Raising a lower bound one operator at a time: 4 electrons in 5 orbitals of Zn(CH₃)H

Zn(CH₃)H, bent to 120°. Bond lengths in Å: C–H4 1.10; Zn–H6 1.58. We keep 4 electrons in 5 localized RHF/def2-SVP orbitals, and freeze the other 36. Filled in the mean field: 1 = σ(C–H4), 2 = σ(Zn–H6). Empty: 3 = p(Zn), 4 = σ*(Zn–H6), 5 = σ*(C–H4).

Let a_p and b_p remove an up and a down electron from orbital p, and E_pq = a_p†a_q + b_p†b_q. Then H = Σ h_pq E_pq + ½ Σ (pq|rs) (E_pq E_rs − δ_qr E_ps) is defined by these rounded integrals, with h_pq = h_qp and (pq|rs) = (qp|rs) = (rs|pq). Any others are set to zero. That can drop small repulsion integrals, apart from their mean field, which we add to h. With that and the rounding, this H is only a model of the active space. Energies are in millihartree.
h11 = −1607, h22 = −1242, h33 = −732, h44 = −703, h55 = −753, h12 = 6, h13 = −19, h14 = −11, h15 = −25, h23 = −27, h24 = 81, h34 = 104, h35 = 24, h45 = 14
(11|11) = 678, (11|22) = 154, (11|33) = 200, (11|44) = 187, (11|55) = 625, (22|22) = 513, (22|33) = 274, (22|44) = 475, (22|55) = 157, (33|33) = 334, (33|44) = 282, (33|55) = 202, (44|44) = 479, (44|55) = 191, (55|55) = 631
(13|13) = 3, (14|14) = 4, (15|15) = 150, (23|23) = 23, (24|24) = 119, (34|34) = 26, (35|35) = 2, (45|45) = 4
(11|12) = −2, (11|13) = 30, (11|14) = 24, (11|15) = −7, (11|23) = 5, (11|24) = 16, (11|25) = −5, (11|34) = 18, (11|35) = 3, (11|45) = 8, (22|12) = 2, (22|13) = −6, (22|14) = −8, (22|15) = 16, (22|23) = 16, (22|24) = −113, (22|25) = 8, (22|34) = 14, (22|45) = −11, (33|13) = −5, (33|14) = −4, (33|15) = 19, (33|23) = −12, (33|24) = 23, (33|34) = −10, (33|45) = −3, (44|13) = −4, (44|14) = −7, (44|15) = 24, (44|23) = 8, (44|24) = −114, (44|25) = 7, (44|34) = 16, (44|45) = −9, (55|12) = −2, (55|13) = 27, (55|14) = 23, (55|15) = −4, (55|23) = 7, (55|24) = 16, (55|25) = −4, (55|34) = 21, (55|35) = 5, (55|45) = 11
(12|15) = −2, (12|24) = −2, (13|14) = 2, (14|24) = 2, (14|45) = 2, (15|23) = 4, (15|24) = 2, (15|34) = 6, (15|35) = 11, (15|45) = 12, (23|24) = −7, (23|34) = 21, (24|25) = −5, (24|34) = −13, (24|45) = 5, (35|45) = 2

E₀ is the lowest energy of this finite-basis H for N↑ = 2 up and N↓ = 2 down electrons. Write u_p = a_p†a_p and d_p = b_p†b_p for the occupations. ⟨H⟩ is linear in the moments, the expectation values of normal-ordered products, which make up the reduced density matrices (RDMs). As H is real, we can take the state to be real, so that a product and its adjoint have the same moment. We also average every state over exchanging up and down, so that ⟨d1⟩ = ⟨u1⟩ and so on. Minimizing ⟨H⟩ over all values of the moments that meet a chosen set of necessary conditions is a semidefinite program, and gives a lower bound (the variational 2-RDM method, or bootstrap).

The N-representability conditions that we impose are:
- Sum rules: ⟨(N↑ − 2)X⟩ = ⟨(N↓ − 2)X⟩ = 0, where X is 1, a_p†a_q or b_p†b_q.
- Box bounds: a product of occupations has a moment between 0 and 1, and any other moment is within ±0.5.
- ⟨A†A⟩ ≥ 0 for each single operator A that is a product of one or two creators or annihilators.
- The square O†O has ⟨O†O⟩ ≥ 0 for every real combination O of the operators in a chosen basis, so that their moment matrix ⟨A†B⟩ is positive semidefinite. It has a block for each way of changing N↑ and N↓, up to exchanging them: a†a (with b†b and 1), a†b, aa, ba, a†a†, a†b†, a and a†. Complete blocks give the P (pair), Q (hole pair) and G (particle–hole) conditions.

This H is small enough to diagonalize, so we do that first. To make a trial state, we take the main kets of the exact lowest state, and optimize and round their amplitudes. This trial state, which we don't normalize, gives an upper bound. In its kets, pq creates the singlet pair a_p†b_q† + a_q†b_p†, and pp creates a_p†b_p†.
ψ = 100|11 22⟩ − 11|11 44⟩ − 9|22 55⟩ − 3|11 33⟩ + 3|11 34⟩ − |11 23⟩ + |44 55⟩
Its energy is U ≈ −3918.124, and its correlation energy, counted from its first ket, is 27. The orbitals hold 1.98, 1.97, 0.00, 0.03 and 0.02 electrons. By the gap we mean U minus the lower bound, and by a gain or loss a rise or fall of the lower bound. We also solve with complete blocks beforehand, and use that bound and E₀ to judge our progress and decide when to stop.

We start with the operators that come nearest to annihilating ψ, those whose ⟨A†A⟩ in ψ is under 0.7 times its average over all states with this number and spin:
Block a†a: all but the constant, u1, u2, a3†a1, a3†a2, a4†a1, a4†a2, a5†a1, a5†a2, d1, d2, b3†b1, b3†b2, b4†b1, b4†b2, b5†b1 and b5†b2
Block a†b: all but a3†b1, a3†b2, a4†b1, a4†b2, a5†b1 and a5†b2
Block aa: all but a2a1
Block ba: all but b1a1, b2a1, b1a2 and b2a2
Block a†a†: all but a3†a4†, a3†a5† and a4†a5†
Block a†b†: all but a3†b3†, a3†b4†, a3†b5†, a4†b3†, a4†b4†, a4†b5†, a5†b3†, a5†b4† and a5†b5†
Block a: a3, a4, a5
Block a†: a1†, a2†
The bound is then −4252.

At each step we look for single operators or small groups that would rule out the current minimizer, and shortlist them, mainly by cheap estimates that use ψ. We try each candidate by solving again, and keep the one that raises the bound most per operator. Those that we show or work through are picked afterwards: the winner, and a sample that favours large gains and violations. Choices are made before rounding, and ties or very near ties are broken arbitrarily. Gains, losses and computed bounds follow from the rounded gaps, so a very small gain or loss shows as zero. Moments, matrix entries, weights and other diagnostics are each rounded from unrounded values, so they can disagree in the last digits, or show as zero when small. Numbers are computed in floating point unless they are called proved. Proved bounds are rounded outwards, and the windows between them come from the printed numbers, as do percentages. By the minimizer we mean the optimal moments, taken near their analytic centre if they aren't unique.

The dual solution is a certificate: it writes ⟨H⟩ as the bound plus nonnegative terms, such as weighted squares. A term's slack is its value in ψ, so the slacks add up to the gap and show where the bound, or ψ, falls short. In a tight certificate, an operator's square can therefore have a large weight only if the operator nearly annihilates ψ. A certificate's split into squares isn't unique, so squares that we quote in different places can come from different splits.

Step 1. The gap is 334. We try 29 candidates, and show 11.
Terms with most slack, taking at most one from each block: 300(0.5 + ⟨a1†b1†b5a5⟩) has 123; 238(0.5 + ⟨a2†b2†b4a4⟩) has 93.
(a) The minimizer has ⟨a1†a2†a5a3⟩ = 0.5 (0.00 in ψ; coefficient −16 in ⟨H⟩, counting every term with this moment) and ⟨a1†a2†a5a4⟩ = 0.5 (0.00 in ψ; coefficient −8 in ⟨H⟩). For A = a1†a3, B = a1†a4 and C = a5†a2,
⟨A†A⟩ = ⟨u3⟩ − ⟨u1u3⟩ = 0
⟨A†B⟩ = ⟨a3†a4⟩ − ⟨u1a3†a4⟩ = 0, ⟨B†B⟩ = ⟨u4⟩ − ⟨u1u4⟩ = 0
⟨A†C⟩ = ⟨a1†a2†a5a3⟩ = 0.5, ⟨B†C⟩ = ⟨a1†a2†a5a4⟩ = 0.5, ⟨C†C⟩ = ⟨u2⟩ − ⟨u2u5⟩ = 1
So O = A + B − 0.7C has ⟨O†O⟩ = −0.91, against 0.48 in ψ.
Adding a5†a2 would constrain ⟨a2†b2†b5a4⟩, ⟨a1†a2†a5a3⟩, ⟨a1†a2†a5a4⟩ and ⟨a2†a3⟩, whose box-bound terms have slack 10 + 8 + 4 + 1 = 23. It gains 24.
(b) The minimizer has ⟨a1†b1†b5a5⟩ = −0.5 (−0.09 in ψ; coefficient 300 in ⟨H⟩), ⟨u1⟩ = 1, ⟨u5⟩ = 0, ⟨u1d1⟩ = 1 and ⟨u5d5⟩ = 0. For O = a1†b1† + 0.4 a5†b5†,
⟨O†O⟩ = [1 − 2⟨u1⟩ + ⟨u1d1⟩] + 0.16[1 − 2⟨u5⟩ + ⟨u5d5⟩] + 0.8⟨a1†b1†b5a5⟩ = 0.00 + 0.16 − 0.40 = −0.24, against 0.10 in ψ.
Adding a5†b5† would constrain ⟨a1†b1†b5a5⟩, whose box-bound term has slack 123. It gains 134.
(c) The minimizer has ⟨d2a2†a3⟩ = 0.5 (−0.01 in ψ; coefficient 64 in ⟨H⟩), ⟨u2d2⟩ = 1, ⟨u2d3⟩ = 0 and ⟨a2†b3†b2a3⟩ = 0. For O = b3a2 + b2a3 − 0.7 b2a2,
⟨O†O⟩ = 2⟨u2d3⟩ + 0.49⟨u2d2⟩ + 2⟨a2†b3†b2a3⟩ − 2.8⟨d2a2†a3⟩ = 0.00 + 0.49 + 0.00 − 1.40 = −0.91, against 0.51 in ψ.
Adding b2a2 would constrain ⟨a2†b2†b4a4⟩, ⟨a2†b2†b3a3⟩, ⟨a2†b2†b4a3⟩, ⟨a2†b2†b5a4⟩ and ⟨d2a2†a3⟩, whose box-bound terms have slack 93 + 22 + 13 + 10 + 1 = 139. It gains 154.
Gains from other candidates: a4†a2 → 142; d2, b3†b1 and b4†b1 → 33; b3†b2 → 55; b4†b2 → 142; b5†b1 → 153; a4†b1 → 20; a4†b2 → 137; b1a1 → 150.
We keep b2a2, which takes a pair from σ(Zn–H6). To see why b4a4 and b2a2 go together, note that b4a4|11 44⟩ = b2a2|11 22⟩. These kets have amplitudes −11 and 100 in ψ, so they cancel in b4a4 + 0.11 b2a2. Its square averages to less than 0.00001 in ψ, against 0.012 for b4a4 alone. The new certificate has b2a2 in the square of b4a4 + 0.19 b3a3 + 0.12 b2a2 − 0.06 b4a3 + …, with weight 1014, and its cross terms with b2a2 supply all of the coefficient 238 of ⟨a2†b2†b4a4⟩ in ⟨H⟩.

In tables, O combines the new operators, and perhaps some already in the basis, so that its square has a negative average at the minimizer.

Step 2. The gap is 179.8. We try 30 candidates, and show 7.
The off-diagonal moments that lower the minimizer's energy most, relative to ψ, are ⟨a1†b1†b5a5⟩ = −0.5 (−0.09 in ψ; coefficient 300 in ⟨H⟩), ⟨a1†a3⟩ = 0.50 (0.00 in ψ; coefficient −76 in ⟨H⟩) and ⟨a1†a4⟩ = 0.50 (0.00 in ψ; coefficient −44 in ⟨H⟩).
The minimizer has ⟨a1†a2†a5a3⟩ = 0.5 (0.00 in ψ; coefficient −16 in ⟨H⟩) and ⟨a1†a2†a5a4⟩ = 0.5 (0.00 in ψ; coefficient −8 in ⟨H⟩). For A = a1†a2†, B = a3†a5† and C = a4†a5†,
⟨A†A⟩ = 1 − ⟨u1⟩ − ⟨u2⟩ + ⟨u1u2⟩ = 0.00
⟨A†B⟩ = ⟨a1†a2†a5a3⟩ = 0.5, ⟨B†B⟩ = 1 − ⟨u3⟩ − ⟨u5⟩ + ⟨u3u5⟩ = 1.00
⟨A†C⟩ = ⟨a1†a2†a5a4⟩ = 0.5, ⟨B†C⟩ = −⟨a3†a4⟩ + ⟨u5a3†a4⟩ = 0.00, ⟨C†C⟩ = 1 − ⟨u4⟩ − ⟨u5⟩ + ⟨u4u5⟩ = 0.99
So O = A − 0.4B − 0.4C has ⟨O†O⟩ = −0.48, against 0.32 in ψ.
Adding a3†a5† and a4†a5† would constrain ⟨a1†a2†a5a3⟩ and ⟨a1†a2†a5a4⟩, whose box-bound terms have slack 8 + 4 = 12. They gain 15.6, and separately they gain 9.7 and 5.8.
Other candidates:
add | O | ⟨O†O⟩ | in ψ | gain
a5†a1 | a5†a1 − a5†a3 + b1†b5 + b2†b3 | −2.0 | 0.83 | 149.0
b5†b1 | a1†a5 + a2†a3 + b5†b1 − b5†b3 | −2.0 | 0.83 | 149.0
a4†b1 | a1†b3 + a1†b4 + a2†b5 − a4†b1 | −2.0 | 1.0 | 19.1
a4†b2 | a1†b2 + 0.4 a4†b2 | −0.24 | 0.17 | 5.9
b1a2 | b4a2 − b5a4 − 0.7 b1a2 | −0.92 | 0.48 | 19.8
a5†b5† | a1†b1† + 0.4 a5†b5† | −0.24 | 0.10 | 125.7
We keep a5†a1, which moves an electron from σ(C–H4) to σ*(C–H4). Note that b1†b5|22 55⟩ = a5†a1|11 22⟩. These kets have amplitudes −9 and 100 in ψ, so they cancel in b1†b5 + 0.09 a5†a1. Its square averages to 0.000023 in ψ, against 0.0080 for b1†b5 alone. The new certificate has a5†a1 in the square of b1†b5 + 0.17 a5†a1 + 0.13 a1†a5 + 0.07 b5†b3 + …, with weight 867, and its cross terms with a5†a1 supply all of the coefficient 300 of ⟨a1†b1†b5a5⟩ in ⟨H⟩.

Step 3. The gap is 30.8. We try 25 candidates, and show 9.
Slack in each block or other part of the certificate, leaving out any that rounds to zero: box bounds 15.0, a†a 6.6, a†b 6.4, aa 0.1, ba 0.8, a†b† 1.9.
Terms with most slack: the square of b1†b5 + 0.17 a5†a1 + 0.13 a1†a5 + 0.07 b5†b3 + … with weight 854 has 6; the square of a1†b2 − 0.24 a1†b4 − 0.07 a4†b4 + 0.06 a5†b3 + … with weight 628 has 5.
(a) The minimizer has ⟨a1†b1†b4a4⟩ = −0.5 (0.00 in ψ; coefficient 8 in ⟨H⟩) and ⟨a1†b2†b4a4⟩ = −0.5 (0.00 in ψ; coefficient 8 in ⟨H⟩). For A = a1†b1†, B = a1†b2† and C = a4†b4†,
⟨A†A⟩ = 1 − 2⟨u1⟩ + ⟨u1d1⟩ = 0.00
⟨A†B⟩ = −⟨a1†a2⟩ + ⟨d1a1†a2⟩ = 0.00, ⟨B†B⟩ = 1 − ⟨u1⟩ − ⟨u2⟩ + ⟨u1d2⟩ = 0.03
⟨A†C⟩ = ⟨a1†b1†b4a4⟩ = −0.5, ⟨B†C⟩ = ⟨a1†b2†b4a4⟩ = −0.5, ⟨C†C⟩ = 1 − 2⟨u4⟩ + ⟨u4d4⟩ = 0.97
So O = A + 0.9B + 0.7C has ⟨O†O⟩ = −0.83, against 0.49 in ψ.
Adding a4†b4† would constrain ⟨a1†b1†b4a4⟩ and ⟨a1†b2†b4a4⟩, whose box-bound terms have slack 4.0 + 4.0 = 8.0. It gains 10.5.
(b) The minimizer has ⟨a1†b1†b4a3⟩ = −0.5 (0.00 in ψ; coefficient 8 in ⟨H⟩), ⟨u1⟩ = 0.97, ⟨u3⟩ = 0.01, ⟨u4⟩ = 0.02, ⟨u1d1⟩ = 0.94 and ⟨u3d4⟩ = 0.00. For O = a1†b1† + 0.4 a4†b3†,
⟨O†O⟩ = [1 − 2⟨u1⟩ + ⟨u1d1⟩] + 0.16[1 − ⟨u3⟩ − ⟨u4⟩ + ⟨u3d4⟩] + 0.8⟨a1†b1†b4a3⟩ = 0.00 + 0.16 − 0.40 = −0.24, against 0.17 in ψ.
Adding a4†b3† would constrain ⟨a1†b1†b4a3⟩, whose box-bound term has slack 4.0. It gains 4.0.
(c) The minimizer has ⟨a1†b1†b3a3⟩ = −0.5 (0.00 in ψ; coefficient 6 in ⟨H⟩), ⟨u3d3⟩ = 0.00 and ⟨d3a3†a4⟩ = 0.00. For O = b3a3 + b4a3 + 0.8 b1a1,
⟨O†O⟩ = ⟨u3d3⟩ + ⟨u3d4⟩ + 0.64⟨u1d1⟩ + 2⟨d3a3†a4⟩ + 1.6⟨a1†b1†b3a3⟩ + 1.6⟨a1†b1†b4a3⟩ = 0.00 + 0.00 + 0.60 + 0.00 − 0.80 − 0.80 = −1.00, against 0.63 in ψ.
Adding b1a1 would constrain ⟨a1†b1†b4a3⟩, ⟨a1†b1†b4a4⟩ and ⟨a1†b1†b3a3⟩, whose box-bound terms have slack 4.0 + 4.0 + 3.0 = 11.0. It gains 13.3.
Gains from other candidates: a4†a1 → 11.1; b4†b1 → 11.1; a3†b1 → 7.0; a4†b1 → 11.1; b2a1 → 4.2; b2a1 and b1a2 → 4.2.
We keep b1a1, which takes a pair from σ(C–H4). Note that b5a5|22 55⟩ = b1a1|11 22⟩. These kets have amplitudes −9 and 100 in ψ, so they cancel in b5a5 + 0.09 b1a1. Its square averages to 0.000023 in ψ, against 0.0080 for b5a5 alone. The new certificate has b1a1 in the square of b5a5 + 0.15 b1a1 − 0.04 b5a1 − 0.04 b1a5 + …, with weight 911, and its cross terms with b1a1 supply 269 of the coefficient 300 of ⟨a1†b1†b5a5⟩ in ⟨H⟩.

If a square averages to −v at the minimizer, forcing it up to zero should raise the bound by about kv²/2, where k is its stiffness. A new operator often gains more than that, since it allows other squares too. One extra solve gives the stiffness of every square: 1/k = gᵀ(∇²Φ)⁻¹g, where g is the gradient of that average with respect to the independent moments, and Φ = −μ Σ log det is the interior-point solver's barrier, summed over the blocks and scalar inequalities, at the central path's point with μ = gap/200. These estimates can be a poor guide, so we leave them out at steps where box bounds account for much of the gap, and out of a step's table, or its set of worked examples, if that has an estimate far above the gap.

Step 4. The gap is 17.48. We try 25 candidates, and show 11.
Slack by part: box bounds 4.0, a†a 1.1, a†b 5.4, ba 4.3, a†b† 2.7.
Terms with most slack: the square of a1†b2 − 0.17 a1†b4 − 0.17 a4†b4 − 0.13 a2†b5 + … with weight 560 has 4.4; 8.0(0.5 + ⟨a1†b2†b4a4⟩) has 4.0.
(a) The minimizer has ⟨a1†a4⟩ = 0.10 (0.00 in ψ; coefficient −44 in ⟨H⟩), ⟨d1a1†a4⟩ = 0.10 (0.00 in ψ; coefficient 96 in ⟨H⟩), ⟨u1u4⟩ = 0.019 (0.013 in ψ), ⟨u1⟩ = 0.98, ⟨u4⟩ = 0.020 and ⟨a1†b4†b1a4⟩ = 0.000. For O = a1†a4 + b1†b4 − 0.2 u1,
⟨O†O⟩ = 2[⟨u4⟩ − ⟨u1u4⟩] + 0.04⟨u1⟩ + 2⟨a1†b4†b1a4⟩ − 0.4⟨a1†a4⟩ − 0.4⟨d1a1†a4⟩ = 0.002 + 0.039 + 0.000 − 0.040 − 0.040 = −0.039, against 0.040 in ψ.
Adding u1 would give the enlarged matrix the lowest eigenvalue −0.020, whose eigenvector's square has stiffness 700, which suggests a gain of 0.14. It gains 0.50.
(b) The minimizer has ⟨a1†b2†b4a4⟩ = −0.5 (0.00 in ψ; coefficient 8 in ⟨H⟩), ⟨u2⟩ = 0.98, ⟨u1d4⟩ = 0.02 and ⟨u2d4⟩ = 0.00. For O = a1†b4 − 0.4 a4†b2,
⟨O†O⟩ = [⟨u4⟩ − ⟨u1d4⟩] + 0.16[⟨u2⟩ − ⟨u2d4⟩] + 0.8⟨a1†b2†b4a4⟩ = 0.00 + 0.16 − 0.40 = −0.24, against 0.16 in ψ.
Adding a4†b2 would give eigenvalue −0.23 and stiffness 1200, so we expect 32, except that a gain can't exceed the gap. It gains 4.59.
(c) The minimizer has ⟨u1d1⟩ = 0.957 (0.992 in ψ), ⟨a1†b1†b5a5⟩ = −0.14 (−0.09 in ψ; coefficient 300 in ⟨H⟩), ⟨u1⟩ = 0.978, ⟨u5⟩ = 0.02 and ⟨u5d5⟩ = 0.02. For O = a1†b1† + 0.1 a5†b5†,
⟨O†O⟩ = [1 − 2⟨u1⟩ + ⟨u1d1⟩] + 0.01[1 − 2⟨u5⟩ + ⟨u5d5⟩] + 0.2⟨a1†b1†b5a5⟩ = 0.0010 + 0.0098 − 0.0280 = −0.0172, against 0.0001 in ψ.
Adding a5†b5† would give eigenvalue −0.021 and stiffness 35000, so we expect 7.7. It gains 8.44.
Gains from other candidates: u2 → 0.51; a4†a2 → 4.55; d1 → 0.50; d2 → 0.50; b4†b1 → 3.79; b2a1 → 4.76; b2a1 and b1a2 → 4.76; a4†b4† → 9.98.
We keep a4†b4†, which puts a pair into σ*(Zn–H6). Note that a2†b2†|11 44⟩ = a4†b4†|11 22⟩. These kets have amplitudes −11 and 100 in ψ, so they cancel in a2†b2† + 0.11 a4†b4†. Its square averages to 0.0027 in ψ, against 0.015 for a2†b2† alone. The new certificate has a4†b4† in the square of a2†b2† − 0.22 a2†b4† − 0.22 a4†b2† + 0.11 a4†b4† + …, with weight 452, and its cross terms with a4†b4† supply 103 of the coefficient 238 of ⟨a2†b2†b4a4⟩ in ⟨H⟩.

Step 5. The gap is 7.50. We try 29 candidates, and show 6.
Terms with most slack: the square of a1†b1† + 0.1 a1†b3† + 0.1 a3†b1† + 0.08 a1†b4† + … with weight 269 has 2.2; the square of a1†b2 − 0.3 a1†b3 + 0.21 a5†b3 − 0.21 a1†b4 + … with weight 140 has 1.1; the square of b5a5 + 0.12 b1a1 + 0.11 b3a3 + 0.08 b4a4 + … with weight 1028 has 0.9.
add | lowest eigenvector of the enlarged matrix | eigenvalue −v | eigenvector's square in ψ | k | kv²/2 | gain
u1, d1, d2 | 0.6 d2 − 0.5 u1 − 0.2 d5 − 0.2 u5 + … | −0.010 | 0.0009 | 59000 | 3.0 | 6.03
u2, d1 | 0.6 u2 − 0.6 d1 − 0.2 u5 − 0.2 d5 + … | −0.0094 | 0.00068 | 73000 | 3.2 | 5.94
b2a1 | 0.7 b3a5 − 0.6 b4a5 + 0.2 b4a4 + 0.07 b2a1 + … | −0.0045 | 0.0049 | 3600 | 0.04 | 0.27
b1a2 | 0.7 b5a3 − 0.6 b5a4 + 0.2 b4a4 + 0.07 b1a2 + … | −0.0045 | 0.0049 | 3600 | 0.04 | 0.27
a3†b3† | a2†b2† + 0.1 a4†b4† − 0.09 a2†b3† + 0.08 a3†b3† + … | −0.0057 | 0.0043 | 2500 | 0.04 | 1.09
a5†b5† | a1†b1† + 0.1 a5†b5† + 0.05 a1†b3† + 0.05 a3†b1† + … | −0.013 | 0.0008 | 61000 | 5.2 | 5.62
We keep a5†b5†, which puts a pair into σ*(C–H4). Note that a1†b1†|22 55⟩ = a5†b5†|11 22⟩. These kets have amplitudes −9 and 100 in ψ, so they cancel in a1†b1† + 0.09 a5†b5†. Its square averages to 0.000023 in ψ, against 0.0080 for a1†b1† alone. The new certificate has a5†b5† in the square of a1†b1† + 0.09 a5†b5† + 0.04 a1†b3† + 0.04 a3†b1† + …, with weight 690, and its cross terms with a5†b5† supply 124 of the coefficient 300 of ⟨a1†b1†b5a5⟩ in ⟨H⟩.

Step 6. The gap is 1.877. We try 29 candidates, and show 8.
Slack by part: a†a 0.66, a†b 0.19, aa 0.04, ba 0.35, a†b† 0.64.
Terms with most slack: the square of a2†b2† − 0.43 a2†b4† − 0.43 a4†b2† + 0.12 a2†b3† + … with weight 245 has 0.58; the square of b1†b5 + 0.89 b2†b3 + 0.89 a2†a3 − 0.49 a1†a5 + … with weight 70 has 0.51; the square of b3a3 + 0.68 b4a4 + 0.19 b4a3 + 0.19 b3a4 + … with weight 247 has 0.19.
Off the diagonal, the energy is lowered most by ⟨d2a2†a4⟩ = 0.004 (0.000 in ψ; coefficient −452 in ⟨H⟩), ⟨a2†b2†b3a3⟩ = −0.054 (−0.029 in ψ; coefficient 46 in ⟨H⟩), ⟨a3†a4⟩ = −0.0056 (−0.0041 in ψ; coefficient 416 in ⟨H⟩) and ⟨a1†a4⟩ = 0.012 (0.000 in ψ; coefficient −44 in ⟨H⟩).
add | eigenvector | −v | in ψ | k | kv²/2 | gain
b4†b2 | 0.6 a2†a4 + 0.6 b1†b5 + 0.4 a1†a4 + 0.09 b4†b2 + … | −0.0031 | 0.0012 | 85 | <0.001 | 0.142
a3†b2 | 0.9 a2†b3 + 0.2 a2†b4 + 0.2 a2†b2 − 0.05 a3†b2 + … | −0.0016 | 0.00058 | 2400 | 0.003 | 0.302
a3†b2, a4†b2 | 0.6 a2†b3 − 0.6 a2†b4 − 0.4 a1†b4 − 0.3 a1†b3 + … | −0.0031 | 0.00065 | 11 | <0.001 | 0.545
a5†b2 | 0.8 a5†b5 + 0.4 a1†b3 + 0.3 a1†b4 − 0.04 a5†b2 + … | −0.0010 | 0.0016 | 35000 | 0.018 | 0.044
a2a1 | 0.8 a5a1 − 0.4 a4a2 + 0.4 a5a4 − 0.03 a2a1 + … | −0.0011 | 0.0011 | 9900 | 0.006 | 0.092
b2a1 | 0.6 b3a5 − 0.5 b5a1 + 0.5 b4a4 + 0.05 b2a1 + … | −0.0021 | 0.0021 | 6700 | 0.015 | 0.259
b1a2 | 0.6 b5a3 − 0.5 b1a5 + 0.5 b4a4 + 0.05 b1a2 + … | −0.0021 | 0.0021 | 6700 | 0.015 | 0.259
a3†b3† | 0.9 a2†b2† − 0.1 a2†b4† − 0.1 a4†b2† + 0.05 a3†b3† + … | −0.0024 | 0.0022 | 86 | <0.001 | 0.373
We keep a3†b3†, which puts a pair into p(Zn).

Step 7. The gap is 1.504. We try 29 candidates, and show 13.
(a) The minimizer has ⟨a1†b2†b4a4⟩ = −0.023 (0.000 in ψ; coefficient 8 in ⟨H⟩) and ⟨a3†a4⟩ = −0.0051 (−0.0041 in ψ; coefficient 416 in ⟨H⟩). For A = b1†b4, B = b2†b4, C = b1†b3 and D = a4†a2,
⟨A†A⟩ = ⟨u4⟩ − ⟨u1u4⟩ = 0.0021
⟨A†B⟩ = −⟨u4a1†a2⟩ = 0.00037, ⟨B†B⟩ = ⟨u4⟩ − ⟨u2u4⟩ = 0.0132
⟨A†C⟩ = ⟨a3†a4⟩ − ⟨u1a3†a4⟩ = −0.0011, ⟨B†C⟩ = −⟨a1†a4†a3a2⟩ = −0.0001, ⟨C†C⟩ = ⟨u3⟩ − ⟨u1u3⟩ = 0.0008
⟨A†D⟩ = ⟨a1†b2†b4a4⟩ = −0.0227, ⟨B†D⟩ = ⟨a2†b2†b4a4⟩ = −0.1084, ⟨C†D⟩ = ⟨a1†b2†b4a3⟩ = 0, ⟨D†D⟩ = ⟨u2⟩ − ⟨u2u4⟩ = 0.98
So O = A + 0.9B + 0.7C + 0.1D has ⟨O†O⟩ = −0.0021, against 0.00081 in ψ.
Adding a4†a2 would give eigenvalue −0.0016 and stiffness 16, so we expect less than 0.001. It gains 0.151.
(b) The minimizer has ⟨a1†b2†b3a3⟩ = 0.036 (0.00 in ψ; coefficient 0 in ⟨H⟩), ⟨u1d2⟩ = 0.98, ⟨u3d3⟩ = 0.0016, ⟨u4d4⟩ = 0.012, ⟨a1†b2†b4a4⟩ = −0.023 and ⟨a3†b3†b4a4⟩ = 0.0044. For O = b3a3 − 0.4 b4a4 − 0.05 b2a1,
⟨O†O⟩ = ⟨u3d3⟩ + 0.16⟨u4d4⟩ + 0.0025⟨u1d2⟩ − 0.8⟨a3†b3†b4a4⟩ − 0.1⟨a1†b2†b3a3⟩ + 0.04⟨a1†b2†b4a4⟩ = 0.0016 + 0.0019 + 0.0025 − 0.0035 − 0.0036 − 0.0009 = −0.0020, against 0.0027 in ψ.
Adding b2a1 would give eigenvalue −0.0036 and stiffness 4500, so we expect 0.029. It gains 0.304.
Gains from other candidates: u1 → 0.049; u2 → 0.047; a3†a2 → 0.127; d1 → 0.048; b4†b2 → 0.146; a3†b1 → 0.055; a5†b2 → 0.047; b2a1 and b1a2 → 0.305; b1a2 → 0.304; a4†a5† → 0.037; a3†b4† and a4†b3† → 0.329.
We keep b2a1, which takes a pair from σ(C–H4) and σ(Zn–H6).

Step 8. The gap is 1.200. We try 25 candidates, and show 10.
(a) For A = a2†b2†, B = a4†b4†, C = a3†b3† and D = a3†b4†,
⟨A†A⟩ = 1 − 2⟨u2⟩ + ⟨u2d2⟩ = 0.01413
⟨A†B⟩ = ⟨a2†b2†b4a4⟩ = −0.10865, ⟨B†B⟩ = 1 − 2⟨u4⟩ + ⟨u4d4⟩ = 0.986
⟨A†C⟩ = ⟨a2†b2†b3a3⟩ = −0.0385, ⟨B†C⟩ = ⟨a3†b3†b4a4⟩ = 0.004, ⟨C†C⟩ = 1 − 2⟨u3⟩ + ⟨u3d3⟩ = 1.00
⟨A†D⟩ = ⟨a2†b2†b4a3⟩ = 0.0308, ⟨B†D⟩ = −⟨a3†a4⟩ + ⟨d4a3†a4⟩ = 0.001, ⟨C†D⟩ = −⟨a3†a4⟩ + ⟨d3a3†a4⟩ = 0.003, ⟨D†D⟩ = 1 − ⟨u3⟩ − ⟨u4⟩ + ⟨u3d4⟩ = 0.99
So O = A + 0.11B + 0.04C − 0.03D has ⟨O†O⟩ = −0.00026, against 0.0010 in ψ.
Adding a3†b4† would give eigenvalue −0.00064 and stiffness 640000, so we expect 0.13. It gains 0.156.
(b) The minimizer has ⟨a1†b2†b3a5⟩ = −0.013 (0.000 in ψ; coefficient 16 in ⟨H⟩). For A = b1†b5, B = a5†a1 and C = a3†a2,
⟨A†A⟩ = ⟨u5⟩ − ⟨u1u5⟩ = 0.008009
⟨A†B⟩ = ⟨a1†b1†b5a5⟩ = −0.08870, ⟨B†B⟩ = ⟨u1⟩ − ⟨u1u5⟩ = 0.992
⟨A†C⟩ = ⟨a1†b2†b3a5⟩ = −0.0127, ⟨B†C⟩ = −⟨a1†a3†a5a2⟩ = 0.001, ⟨C†C⟩ = ⟨u2⟩ − ⟨u2u3⟩ = 0.98
So O = A + 0.09B + 0.01C has ⟨O†O⟩ = −0.000076, against 0.00012 in ψ.
Adding a3†a2 would give eigenvalue −0.00055 and stiffness 130000, so we expect 0.020. It gains 0.051.
Gains from other candidates: d1 → 0.017; d2 → 0.015; b4†b2 → 0.071; b5†b2 → 0.013; a3†b2 → 0.073; a4†a5† → 0.007; a3†b4† and a4†b3† → 0.286; a4†b3† → 0.156.
We keep a3†b4†, which puts a pair into p(Zn) and σ*(Zn–H6).

Step 9. The gap is 1.044. We try 27 candidates, and show 7.
Slack by part: a†a 0.38, a†b 0.04, aa 0.02, ba 0.31, a†b† 0.29.
Terms with most slack: the square of a2†a3 + 0.9 b2†b3 + 0.86 b1†b5 + 0.52 a2†a4 + … with weight 61 has 0.29; the square of a2†b2† − 0.55 a4†b2† − 0.3 a2†b4† + 0.14 a3†b2† + … with weight 255 has 0.24; the square of b3a1 + 0.76 b3a5 + 0.44 b4a5 + 0.43 b4a1 + … with weight 88 has 0.13.
add | eigenvector | −v | in ψ | k | kv²/2 | gain
u1 | 0.5 a2†a3 + 0.5 b2†b3 − 0.3 a1†a3 + 0.018 u1 + … | −0.00027 | 0.0014 | 440000 | 0.016 | 0.029
a4†a2, b5†b1 | 0.7 a1†a5 + 0.7 b2†b4 + 0.1 a4†a2 + 0.09 b5†b1 + … | −0.0058 | 0.0021 | 1200 | 0.020 | 0.127
b4†b2 | 0.7 b1†b5 + 0.7 a2†a4 + 0.1 b4†b2 + 0.09 a5†a1 + … | −0.0058 | 0.0021 | 1200 | 0.020 | 0.079
a3†b2 | 0.8 a2†b3 + 0.5 a2†b2 + 0.3 a2†b4 − 0.03 a3†b2 + … | −0.00039 | 0.00011 | 290000 | 0.022 | 0.041
a4†b2, a5†b1 | 0.7 a2†b4 + 0.6 a1†b5 + 0.2 a1†b3 + 0.2 a2†b2 + … | −0.0013 | 0.00021 | 2000 | 0.002 | 0.065
a2a1 | 0.8 a5a4 + 0.3 a5a3 − 0.3 a3a1 − 0.04 a2a1 + … | −0.0010 | 0.0016 | 700 | <0.001 | 0.043
a4†b3† | a2†b2† − 0.2 a2†b4† − 0.2 a4†b2† − 0.03 a4†b3† + … | −0.00049 | 0.00015 | 790000 | 0.095 | 0.130
We keep a4†b3†, which puts a pair into p(Zn) and σ*(Zn–H6).

Step 10. The gap is 0.914. We try 28 candidates, and show 9.
(a) The minimizer has ⟨a1†a3⟩ = 0.007 (0.000 in ψ; coefficient −76 in ⟨H⟩) and ⟨a1†a4⟩ = 0.005 (0.000 in ψ; coefficient −44 in ⟨H⟩). For A = a1†a5†, B = a3†a5† and C = a4†a5†,
⟨A†A⟩ = 1 − ⟨u1⟩ − ⟨u5⟩ + ⟨u1u5⟩ = 0.000032
⟨A†B⟩ = −⟨a1†a3⟩ + ⟨u5a1†a3⟩ = −0.0071, ⟨B†B⟩ = 1 − ⟨u3⟩ − ⟨u5⟩ + ⟨u3u5⟩ = 0.99
⟨A†C⟩ = −⟨a1†a4⟩ + ⟨u5a1†a4⟩ = −0.0049, ⟨B†C⟩ = −⟨a3†a4⟩ + ⟨u5a3†a4⟩ = 0.00, ⟨C†C⟩ = 1 − ⟨u4⟩ − ⟨u5⟩ + ⟨u4u5⟩ = 0.98
So O = A + 0.01B + 0.005C has ⟨O†O⟩ = −0.000036, against 0.00012 in ψ.
Adding a3†a5† and a4†a5† would give eigenvalue −0.00019 and stiffness 130000, so we expect 0.002. They gain 0.024, and separately they gain 0.010 and 0.006.
(b) The minimizer has ⟨a1†a2†a5a4⟩ = 0.04 (0.00 in ψ; coefficient −8 in ⟨H⟩). For A = b1†b5, B = a2†a4, C = a5†a1 and D = b4†b2,
⟨A†A⟩ = ⟨u5⟩ − ⟨u1u5⟩ = 0.0080
⟨A†B⟩ = ⟨a1†b4†b2a5⟩ = 0.0034, ⟨B†B⟩ = ⟨u4⟩ − ⟨u2u4⟩ = 0.0126
⟨A†C⟩ = ⟨a1†b1†b5a5⟩ = −0.089, ⟨B†C⟩ = −⟨a1†a2†a5a4⟩ = −0.038, ⟨C†C⟩ = ⟨u1⟩ − ⟨u1u5⟩ = 0.99
⟨A†D⟩ = −⟨a1†a2†a5a4⟩ = −0.038, ⟨B†D⟩ = ⟨a2†b2†b4a4⟩ = −0.108, ⟨C†D⟩ = ⟨a1†b4†b2a5⟩ = 0.00, ⟨D†D⟩ = ⟨u2⟩ − ⟨u2u4⟩ = 0.98
So O = A + 0.9B + 0.12C + 0.1D has ⟨O†O⟩ = −0.0082, against 0.0016 in ψ.
Adding b4†b2 would give eigenvalue −0.0052 and stiffness 1800, so we expect 0.024. It gains 0.078.
Gains from other candidates: u1 → 0.053; u2 → 0.051; d1 → 0.053; a3†b2 → 0.018; a5†b1 → 0.003; a2a1 → 0.064; a5†b4† → 0.045.
We keep b4†b2, which moves an electron from σ(Zn–H6) to σ*(Zn–H6).

Step 11. The gap is 0.836. We try 28 candidates, and show 11.
(a) The minimizer has ⟨a1†b2†b4a5⟩ = −0.021 (0.000 in ψ; coefficient 8 in ⟨H⟩). For A = b1†b5, B = a5†a1 and C = a4†a2,
⟨A†A⟩ = ⟨u5⟩ − ⟨u1u5⟩ = 0.00798
⟨A†B⟩ = ⟨a1†b1†b5a5⟩ = −0.0886, ⟨B†B⟩ = ⟨u1⟩ − ⟨u1u5⟩ = 0.992
⟨A†C⟩ = ⟨a1†b2†b4a5⟩ = −0.021, ⟨B†C⟩ = −⟨a1†a4†a5a2⟩ = 0.00, ⟨C†C⟩ = ⟨u2⟩ − ⟨u2u4⟩ = 0.98
So O = A + 0.09B + 0.02C has ⟨O†O⟩ = −0.00038, against 0.00042 in ψ.
Adding a4†a2 would give eigenvalue −0.0026 and stiffness 9400, so we expect 0.032. It gains 0.042.
(b) The minimizer has ⟨a1†a2†a5a3⟩ = 0.019 (0.000 in ψ; coefficient −16 in ⟨H⟩). For A = b1†b5, B = a2†a3, C = a5†a1 and D = b3†b2,
⟨A†A⟩ = ⟨u5⟩ − ⟨u1u5⟩ = 0.00798
⟨A†B⟩ = ⟨a1†b3†b2a5⟩ = 0.00172, ⟨B†B⟩ = ⟨u3⟩ − ⟨u2u3⟩ = 0.0025
⟨A†C⟩ = ⟨a1†b1†b5a5⟩ = −0.0886, ⟨B†C⟩ = −⟨a1†a2†a5a3⟩ = −0.0189, ⟨C†C⟩ = ⟨u1⟩ − ⟨u1u5⟩ = 0.992
⟨A†D⟩ = −⟨a1†a2†a5a3⟩ = −0.0189, ⟨B†D⟩ = ⟨a2†b2†b3a3⟩ = −0.035, ⟨C†D⟩ = ⟨a1†b3†b2a5⟩ = 0.002, ⟨D†D⟩ = ⟨u2⟩ − ⟨u2u3⟩ = 0.98
So O = A + 0.4B + 0.1C + 0.03D has ⟨O†O⟩ = −0.00064, against 0.00061 in ψ.
Adding b3†b2 would give eigenvalue −0.0012 and stiffness 100000, so we expect 0.072. It gains 0.125.
Gains from other candidates: u2 → 0.052; a4†a1 → 0.014; b5†b1 → 0.041; a3†b2 → 0.019; a4†b2 → 0.042; a2a1 → 0.037; a3†a5† and a4†a5† → 0.013; a4†b5† → 0.037; a5†b3† → 0.016.
We keep b3†b2, which moves an electron from σ(Zn–H6) to p(Zn).

Step 12. The gap is 0.711. We try 27 candidates, and show 6.
Slack by part: a†a 0.26, a†b 0.03, aa 0.04, ba 0.25, a†b† 0.13.
Terms with most slack: the square of b3a5 + 0.89 b3a1 − 0.7 b2a4 − 0.6 b2a3 + … with weight 99 has 0.15; the square of b1†b5 + 0.66 a2†a3 + 0.54 a2†a4 + 0.49 b5†b3 + … with weight 146 has 0.10; the square of a2†b2† − 0.3 a2†b4† − 0.3 a4†b2† + 0.11 a4†b4† + … with weight 350 has 0.07.
add | eigenvector | −v | in ψ | k | kv²/2 | gain
a4†a2 | 0.7 b1†b5 + 0.6 b2†b4 + 0.09 a4†a2 + 0.08 a4†a3 + … | −0.0026 | 0.00086 | 9300 | 0.031 | 0.053
b5†b1 | 0.7 a1†a5 + 0.7 a2†a4 + 0.09 b4†b2 + 0.08 b5†b1 + … | −0.0028 | 0.00054 | 7700 | 0.030 | 0.153
a3†b2 | 0.7 a2†b3 + 0.6 a2†b2 + 0.3 a5†b5 − 0.03 a3†b2 + … | −0.00024 | 0.000090 | 200000 | 0.006 | 0.012
a5†b2 | 0.5 a1†b3 − 0.5 a5†b3 − 0.5 a1†b1 − 0.018 a5†b2 + … | −0.00015 | 0.00043 | 740000 | 0.008 | 0.020
a2a1 | 0.6 a4a2 + 0.5 a3a1 − 0.4 a5a1 + 0.013 a2a1 + … | −0.00011 | 0.00042 | 1300000 | 0.008 | 0.023
a4†b5†, a5†b4† | 0.8 a2†b2† + 0.3 a1†b1† − 0.2 a1†b5† − 0.2 a5†b1† + … | −0.00029 | 0.00054 | 330000 | 0.014 | 0.052
We keep b5†b1, which moves an electron from σ(C–H4) to σ*(C–H4).

With 12 operators added, the bound is −3918.682 and the gap is 0.558. We stop here, because little is left to gain in this way.

To judge what completing one block would gain, we can add up kv²/2 over the negative eigenvectors that it would have at the last minimizer:
block | lowest eigenvalue | Σ kv²/2 | gain
a†a | −0.00051 | 0.079 | 0.173
a†b | −0.0043 | 0.022 | 0.064
aa | −0.00016 | 0.017 | 0.035
ba | −0.000054 | 0.001 | 0.003
a†a† | −0.000090 | 0.011 | 0.022
a†b† | −0.00031 | 0.046 | 0.095
Completing every block, which gives all of P, Q and G, would leave a gap of 0.344. Adding the T1 and T2 conditions as well, ⟨O†O + OO†⟩ ≥ 0 for every cubic O, would leave 0.259.

Call an orbital full if it holds over 1.5 electrons in ψ, empty if under 0.5, and otherwise half-full. This is what the bound loses when a whole class of operators is taken out of the basis, leaving aside the constant and any linear operators:
takes electrons from | puts them into | operators | loss
full | full | 8 | 0.052
empty | full | 18 | 12.54
empty | empty | 27 | 0.305
full | empty | 4 | 12.42
empty, full | – | 18 | 1.375
empty, empty | – | 12 | 11.24
full, full | – | 3 | 9.91
– | full, full | 5 | 13.25
– | empty, full | 18 | 2.410
– | empty, empty | 5 | 12.01

The sum-of-squares certificate for the conditions that we chose, rounded to rational numbers and verified in exact arithmetic, proves E₀ ≥ −3918.682. These are some of its main squares:
weight | operator | slack
630 | b4a4 − 0.35 b2a4 − 0.2 b4a2 + 0.11 b2a2 + … | 0.02
554 | a1†b1† + 0.09 a5†b5† − 0.04 a1†b5† − 0.04 a5†b1† + … | 0.05
460 | b5a5 + 0.09 b1a1 − 0.06 b5a1 + 0.05 b3a1 + … | 0.01
390 | a2†b2† − 0.27 a2†b4† − 0.27 a4†b2† + 0.11 a4†b4† + … | 0.06
343 | b1†b5 + 0.94 a1†a5 + 0.31 a2†a3 − 0.27 b2†b3 + … | 0.11
153 | d4 − 0.96 u4 + 0.75 a2†a4 + 0.5 b4†b3 + … | 0.05
Since b4a4 takes an electron from the nearly empty σ*(Zn–H6), it nearly annihilates ψ, and its square averages to only 0.012 there.

With the trial state, we have proved −3918.682 ≤ E₀ ≤ −3918.124, a window of 0.558, or 2.1% of ψ's correlation energy. Our earlier diagonalization gave E₀ ≈ −3918.383, so the lower bound is off by 0.299 and the upper by 0.259.